Three different atoms in a one-dimensional trap

Atoms A, B and C of masses 2, 1 and 4 move on a continuous line, each in a harmonic trap with ħ = ω = 1. Pairs repel by gδ(x − x′), with g(AB) = 3, g(AC) = 3 and g(BC) = 10. E is the second level of odd parity of the internal motion, without the centre of mass's ½.

Bounds are rounded outwards (lower ones down, upper ones up). Gaps come from the printed numbers.

In mass-scaled coordinates this is a plane oscillator, where a pair of reduced mass μ makes a δ line of strength γ = g√μ: 3√(2/3) = 2.4495 for AB, 3√(4/3) = 3.4641 for AC and 10√(4/5) = 8.9443 for BC. Each ordering fills a wedge of angle φ, with cos²φ = (2/3) × (4/3)/2² = 2/9 (61.874°) for BAC, cos²φ = (2/3) × (4/5)/1² = 8/15 (43.089°) for ABC and cos²φ = (4/3) × (4/5)/4² = 1/15 (75.037°) for ACB. Free levels are 2, 2, 4, 4, 4, 4, 6, 6, …, and hard cores on all three pairs give 1 + 180°/61.874° in BAC, so 2 ≤ E ≤ 3.910.

In the free states with (1, 0) and (0, 1) quanta along and across AB, √π V = 2.4495 × [[1, 0], [0, 0]] + 3.4641 × [[2/9, 0.4157], [0.4157, 7/9]] + 8.9443 × [[8/15, −0.4989], [−0.4989, 7/15]] ≈ [[7.990, −3.022], [−3.022, 6.868]], with eigenvalues 4.355 and 10.503, so first order estimates 2 + 10.503/√π = 7.926, beyond even the hard-core value.

Weinstein weakens each line by letting it act on only n Hermite modes. With G their free resolvent, each negative eigenvalue of 1/γ + G(ε) is a level lifted above ε. Take ε = 3.31 and the mode x exp(−x²/2), which leaves 1.81 for the motion across. On one line G = Γ(−0.655)/2Γ(−0.155) = 0.27371. Between lines whose directions differ by θ, √π G = Σⱼ C(2j, j) 4⁻ʲ cos²ʲ⁻¹θ (cos²θ − 2j sin²θ)/(2j + 2 − ε):
AB and AC, θ = 61.874°: √(2/9) × [−1/1.31 − (2/3)/0.69 − (13/54)/2.69 − (50/729)/4.69 − (35/1944)/6.69 + …], so the whole series gives G = −0.48857
AB and BC, θ = 43.089°: √(8/15) × [−1/1.31 − (1/5)/0.69 − (4/15)/2.69 − (136/675)/4.69 − (448/3375)/6.69 + …], so G = −0.50836
AC and BC, θ = 180° − 75.037°: −√(1/15) × [−1/1.31 − (9/10)/0.69 − (11/120)/2.69 − (83/10800)/4.69 − 0.000600/6.69 + …], so G = 0.30643.
On AB, AC and BC, 1/γ + G = [[0.40825 + 0.27371, −0.48857, −0.50836], [−0.48857, 0.28868 + 0.27371, 0.30643], [−0.50836, 0.30643, 0.11180 + 0.27371]], with eigenvalues −0.0047, 0.194 and 1.44. Of two free levels under 3.31, one can stay, so E ≥ 3.31. At 3.36, [[0.732, −0.502, −0.507], [−0.502, 0.613, 0.317], [−0.507, 0.317, 0.436]] lifts zero of two, too few.

Rayleigh–Ritz with polynomials in each wedge's polar coordinates gives upper bounds. Gaps are relative to the shift from 2, about 1.41.
n | trial functions | lower | upper | gap | time
1 | hard cores | 3.31 | 3.91 | 43% | 0.12 s
2 | 18 | 3.405 | 3.430 | 1.8% | 0.14 s
4 | 60 | 3.40984 | 3.41033 | 0.035% | 0.17 s
8 | 126 | 3.410241 | 3.410301 | 0.0043% | 0.24 s
16 | 270 | 3.4102911 | 3.4103000 | 0.00063% | 0.47 s
32 | 432 | 3.4102984 | 3.4103000 | 0.00011% | 1.2 s
So 3.4102984 ≤ E ≤ 3.4103000. Eight modes give 3.132 without AB (whose trial ⟨V⟩ is 0.254), 3.383 without AC (whose trial ⟨V⟩ is 0.028) and 3.197 without BC (whose trial ⟨V⟩ is 0.061).

The same methods enclose the other low levels of this symmetry.
level | free | bounds (lower at n = 8) | all cores hard
lowest | 2 | [3.061627, 3.061663] | 1 + 180°/75.037° ≈ 3.399 in ACB
third | 4 | [4.602144, 4.602154] | 1 + 180°/43.089° ≈ 5.177 in ABC
fourth | 4 | [4.98768, 4.98782] | 3 + 180°/75.037° ≈ 5.399 in ACB
fifth | 4 | [5.35365, 5.35390] | 1 + 360°/75.037° ≈ 5.798 in ACB
sixth | 4 | [5.415876, 5.415891] | 3 + 180°/61.874° ≈ 5.909 in BAC

Scaling all couplings:
g(AB), g(AC), g(BC) | lower at n = 16 | upper
0.3, 0.3, 1 | 2.4587481 | 2.4587488
1.5, 1.5, 5 | 3.1474503 | 3.1474570
6, 6, 20 | 3.6184219 | 3.6184311
30, 30, 100 | 3.8460262 | 3.8460342